Building the Kantorovich potential of three electrons on 11 sites of a kagome lattice

A finite lattice model has three electrons, at most one per site. Along two unit vectors at 60°, the sites are A (1,0), B (3,0), C (1,1), D (2,1), E (3,1), F (4,1), G (1,2), H (3,2), J (0,3), K (1,3), L (2,3):

  A   B
   C D E F
    G   H
   J K L

The Coulomb pair energy 100/r is rounded to w = 100, 58, 50, 38, 33, 29, 28 at squared distances r² = 1, 3, 4, 7, 9, 12, 13. The mean occupations are ρ = A 0.1, B 0.4, C 0.1, D 0.2, E 0.4, F 0.8, G 0.1, H 0.4, J 0.1, K 0.1, L 0.3. A plan is a mixture of configurations (lists of occupied sites) with these means, and V is the least mean repulsion of any plan. No quantum state with these occupations has less.

The pair energies are
   B   C   D   E   F   G   H   J   K   L
A 50 100  58  38  28  50  29  38  33  28
B     58 100 100  58  50  50  33  38  38
C        100  50  33 100  38  58  50  38
D            100  50 100  58  50  58  50
E                100  58 100  38  50  58
F                     38 100  29  38  50
G                         50 100 100  58
H                             38  58 100
J                                100  50
K                                    100

Given any potential u on the sites, call a configuration's repulsion minus its sum of u its net energy. If c is the lowest of the 165 net energies, averaging gives V ≥ c + Σ u_i ρ_i. Start from the potential of ρ less the one unit of charge nearest the site (its own first), rounded: u = A 61, B 101, C 78, D 115, E 161, F 125, G 93, H 143, J 67, K 86, L 94. The lowest is AEH, with c = 167 − 61 − 161 − 143 = −198, so V ≥ −198 + 351.7 = 153.7.

If every lowest configuration has at most k electrons in a set S, but ρ(S) > k, raising u on S by δ gains δ(ρ(S) − k), until a fuller configuration ties. Each step scans many sets for an S with a large gain. It lists the configurations that are lowest, then one that ties with them soonest and its present net energy.
1. S = BDF has ρ = 1.4 but gets none from AEH. DFL has 2 there, at 150 − 115 − 125 − 94 = −184, so δ = 14/2 = 7. Now u = (61, 108, 78, 122, 161, 132, 93, 143, 67, 86, 94), c = −198, V ≥ 163.5.
2. S = BCEFG has ρ = 1.8 but gets 1 from AEH, DFL. BGH has 2 there, at 150 − 108 − 93 − 143 = −194, so δ = 4. Now u = (61, 112, 82, 122, 165, 136, 97, 143, 67, 86, 94), c = −202, V ≥ 166.7.
3. S = FH has ρ = 1.2 but gets 1 from AEH, BGH, CEH, DFL, EFG. DFH has 2 there, at 208 − 122 − 136 − 143 = −193, so δ = 9. Now u = (61, 112, 82, 122, 165, 145, 97, 152, 67, 86, 94), c = −211, V ≥ 168.5.
4. S = BEFHL has ρ = 2.3 but gets 2 from AEH, BGH, CEH, DFH, DFL, EFG. BFL has 3 there, at 146 − 112 − 145 − 94 = −205, so δ = 6. Now u = (61, 118, 82, 122, 171, 151, 97, 158, 67, 86, 100), c = −223, V ≥ 170.3.
5. S = K has ρ = 0.1 but gets none from AEH, BFL, BGH, CEH, DFH, DFL, EFG. BFK has 1 there, at 134 − 118 − 151 − 86 = −221, so δ = 2. Now u = (61, 118, 82, 122, 171, 151, 97, 158, 67, 88, 100), c = −223, V ≥ 170.5.
6. S = J has ρ = 0.1 but gets none from AEH, BFK, BFL, BGH, CEH, DFH, DFL, EFG. BHJ has 1 there, at 121 − 118 − 158 − 67 = −222, so δ = 1. Now u = (61, 118, 82, 122, 171, 151, 97, 158, 68, 88, 100), c = −223, V ≥ 170.6.

The lowest configurations can now be mixed into ρ, and such a plan attains the bound:
probability | configuration | repulsion | sum of u
0.3 | BFL | 58 + 38 + 50 = 146 | 369
0.2 | DFH | 50 + 58 + 100 = 208 | 431
0.1 | AEH | 38 + 29 + 100 = 167 | 390
0.1 | BFK | 58 + 38 + 38 = 134 | 357
0.1 | CEH | 50 + 38 + 100 = 188 | 411
0.1 | EFG | 100 + 58 + 38 = 196 | 419
0.1 | EFJ | 100 + 38 + 29 = 167 | 390
Hence V = 0.3·146 + 0.2·208 + 0.1·167 + 0.1·134 + 0.1·188 + 0.1·196 + 0.1·167 = 170.6, which is 82.27 below the mean field, Σ_{i<j} w_ij ρ_i ρ_j = 252.87. Relative to that 82.27, the gap was 21% initially, 8.6% after step 1, 2.6% after step 3 and 0.12% after step 5.

Other starting points would have given:
trial potential | u, rounded | lowest | V ≥ | gap
zero | 0, 0, 0, 0, 0, 0, 0, 0, 0, 0, 0 | AFJ | 95 | 92%
the Hartree potential Σ_{j≠i} w_ij ρ_j | 111, 161, 147, 195, 221, 145, 166, 203, 121, 159, 156 | CEH, DHK | 123.2 | 58%
the Fermi–Amaldi potential, 2/3 of Σ_{j≠i} w_ij ρ_j | 74, 107, 98, 130, 147, 97, 111, 135, 81, 106, 104 | AEK | 131.4 | 48%